Lowest level of a quantum-well structure with 250 meV barriers

In this cross-section the outer rectangles reach to infinity. The inner columns are 6, 8 and 4 nm wide, and the inner rows, from the top, 5, 6 and 8 nm high.

  1    2    3    4    5
  6   [7]  [8]  [9]  10
 11  [12] [13]  14   15
 16  [17] [18] [19]  20
 21   22  [23]  24   25

Brackets mark the well material, with V = 0 and effective mass m = 0.067. Elsewhere V = 250 meV and m = 0.092. Bound the lowest level E of −∇·c∇ + V in the plane, where c = (38.1/m) meV·nm², and its binding energy below the continuum of the quantum wells. Then bound the probabilities of some well-occupied rectangles.

Bounds, including those on the binding energy and probabilities, are rounded outwards (lower ones down, upper ones up). Gaps, binding energies and the probabilities' ranges come from the printed bounds.

In meV and nm, c = 568.7 in the well and 414.1 outside. Motion along any one column or row costs at least that line's one-dimensional lowest level ε.

line | well widths | ε ≥
column 1, 6, 11, 16, 21 | no well | 250
column 2, 7, 12, 17, 22 | 19 nm | 11
column 3, 8, 13, 18, 23 | unbounded | 0
column 4, 9, 14, 19, 24 | 5 nm and 8 nm | 41.9
column 5, 10, 15, 20, 25 | no well | 250
row 1, 2, 3, 4, 5 | no well | 250
row 6, 7, 8, 9, 10 | 18 nm | 12
row 11, 12, 13, 14, 15 | 14 nm | 18.2
row 16, 17, 18, 19, 20 | 18 nm | 12
row 21, 22, 23, 24, 25 | 8 nm | 41.9

The outermost lines put the continuum's edge between 41.9496 and 41.9497. With ε as the potential along the other axis, and the smaller c throughout, the adiabatic bound is E ≥ 15.0 by columns and 21.3 by rows. Hard walls around a 14×19 nm rectangle give E ≤ 568.7×557π²/70756 ≤ 44.2, too high to show binding.

Hersch's method gives each shared border its own number p, and adds p∫ψ² over that border to the energy on one side and −p∫ψ² on the other, which changes nothing in total. Each rectangle then separates into intervals with these Robin coefficients at their ends (c∂ψ/∂n + pψ = 0), and E is at least the lowest rectangle's level. The table gives each interval's two coefficients and its ground state, with rounded constants and coordinates measured within the rectangle, and adds up the exact levels, each rounded down.

rectangle | x ends: ground state | y ends: ground state | level ≥
1 | (open, −214): exp(0.517x) | (−218, open): exp(−0.526y) | 250 − 110.6 − 114.8 = 24.6
2 | (214, −14): sin(0.176x + 0.33) | (−314, open): exp(−0.758y) | 250 + 12.7 − 238.1 = 24.6
3 | (14, 70): cos(0.140x − 0.24) | (−310, open): exp(−0.749y) | 250 + 8.0 − 232.1 = 25.9
4 | (−70, 228): sin(0.0392(4−x) + 0.071) | (−306, open): exp(−0.739y) | 250 + 0.6 − 226.2 = 24.4
5 | (−228, open): exp(−0.551x) | (−202, open): exp(−0.488y) | 250 − 125.6 − 98.6 = 25.8
6 | (open, −308): exp(0.744x) | (−46, 218): sin(0.120(5−y) + 0.22) | 250 − 229.1 + 5.9 = 26.8
7 | (308, −22): sin(0.174x + 0.31) | (−66, 314): sin(0.115(5−y) + 0.21) | 17.1 + 7.5 = 24.6
8 | (22, 156): sin(0.160(8−x) + 0.53) | (−60, 310): sin(0.132(5−y) + 0.24) | 14.5 + 9.8 = 24.3
9 | (−156, 340): sinh(0.243(4−x) + 0.43) | (114, 306): sin(0.319(5−y) + 0.54) | −33.7 + 57.9 = 24.2
10 | (−340, open): exp(−0.821x) | (192, 202): cos(0.366y − 0.90) | 250 − 279.2 + 55.4 = 26.2
11 | (open, −310): exp(0.749x) | (0, 46): cos(0.123y) | 250 − 232.1 + 6.2 = 24.1
12 | (310, −28): sin(0.164x + 0.29) | (0, 66): cos(0.125y) | 15.3 + 8.8 = 24.1
13 | (28, 254): sin(0.181(8−x) + 0.39) | (−12, 60): cos(0.100y + 0.21) | 18.6 + 5.7 = 24.3
14 | (−254, 202): cosh(0.614(4−x) + 1.1) | (−154, −114): cosh(0.404(6−y) − 0.83) | 250 − 156.4 − 67.6 = 26.0
15 | (−202, open): exp(−0.488x) | (−222, −192): cosh(0.552(6−y) − 1.2) | 250 − 98.6 − 126.5 = 24.9
16 | (open, −312): exp(0.753x) | (284, 0): cos(0.167(8−y)) | 250 − 235.1 + 11.4 = 26.3
17 | (312, −40): sin(0.143x + 0.26) | (208, 0): cos(0.148(8−y)) | 11.6 + 12.4 = 24.0
18 | (40, 108): cos(0.160x − 0.41) | (86, 12): cos(0.129y − 0.87) | 14.6 + 9.4 = 24.0
19 | (−108, 326): sinh(0.0930(4−x) + 0.16) | (172, 154): cos(0.226y − 0.93) | −5.0 + 28.9 = 23.9
20 | (−326, open): exp(−0.787x) | (238, 222): sin(0.277y + 0.45) | 250 − 256.7 + 31.7 = 25.0
21 | (open, −112): exp(0.270x) | (open, −284): exp(0.686y) | 250 − 30.3 − 194.8 = 24.9
22 | (112, −224): cosh(0.541x + 0.55) | (open, −208): exp(0.502y) | 250 − 121.5 − 104.5 = 24.0
23 | (224, 252): sin(0.255(8−x) + 0.52) | (open, −86): exp(0.151y) | 37.1 − 13.1 = 24.0
24 | (−252, 192): cosh(0.610(4−x) + 1.0) | (open, −172): exp(0.415y) | 250 − 154.0 − 71.5 = 24.5
25 | (−192, open): exp(−0.464x) | (open, −238): exp(0.575y) | 250 − 89.1 − 136.8 = 24.1

Hence E ≥ 23.9, set by rectangle 19. Subdividing tightens this. Each row below uses the optimal p on its grid for the lower bound, and Rayleigh–Ritz with piecewise biquadratic functions for the upper one. Those end in exponential tails.

parts per inner side | per open side | numbers p | lower | upper | gap/binding | time
1 | 1 | 40 | 24.22 | 25.46 | 7.2% | 8 ms
2 | 2 | 180 | 24.57 | 24.88 | 1.8% | 30 ms
4 | 4 | 760 | 24.743 | 24.825 | 0.48% | 80 ms
8 | 8 | 3120 | 24.797 | 24.819 | 0.13% | 0.4 s
16 | 17 | 13284 | 24.8122 | 24.8175 | 0.031% | 2.6 s

It binds by 17.1321 to 17.1375 meV (the table divides by the first), where the adiabatic bound allows 20.7 and the certificate 18.1.

Add a potential ±v where the ground state has probability P. As a trial state it gives E(±v) ≤ E ± vP, so with E ≤ 24.8175, Hersch's lower bounds on E(+v) and E(−v) confine P.

place | v | E(+v) ≥ | E(−v) ≥ | proved range of P | best trial state
18 | 2 | 25.4251 | 24.1422 | 30.3% to 33.8% | 32.1%
13 | 2 | 25.2469 | 24.3305 | 21.4% to 24.4% | 22.9%
17 | 2 | 25.0432 | 24.5414 | 11.2% to 13.9% | 12.5%
12 | 2 | 25.0329 | 24.5521 | 10.7% to 13.3% | 12.0%
the barrier | 5 | 24.8963 | 24.6959 | 1.5% to 2.5% | 2.0%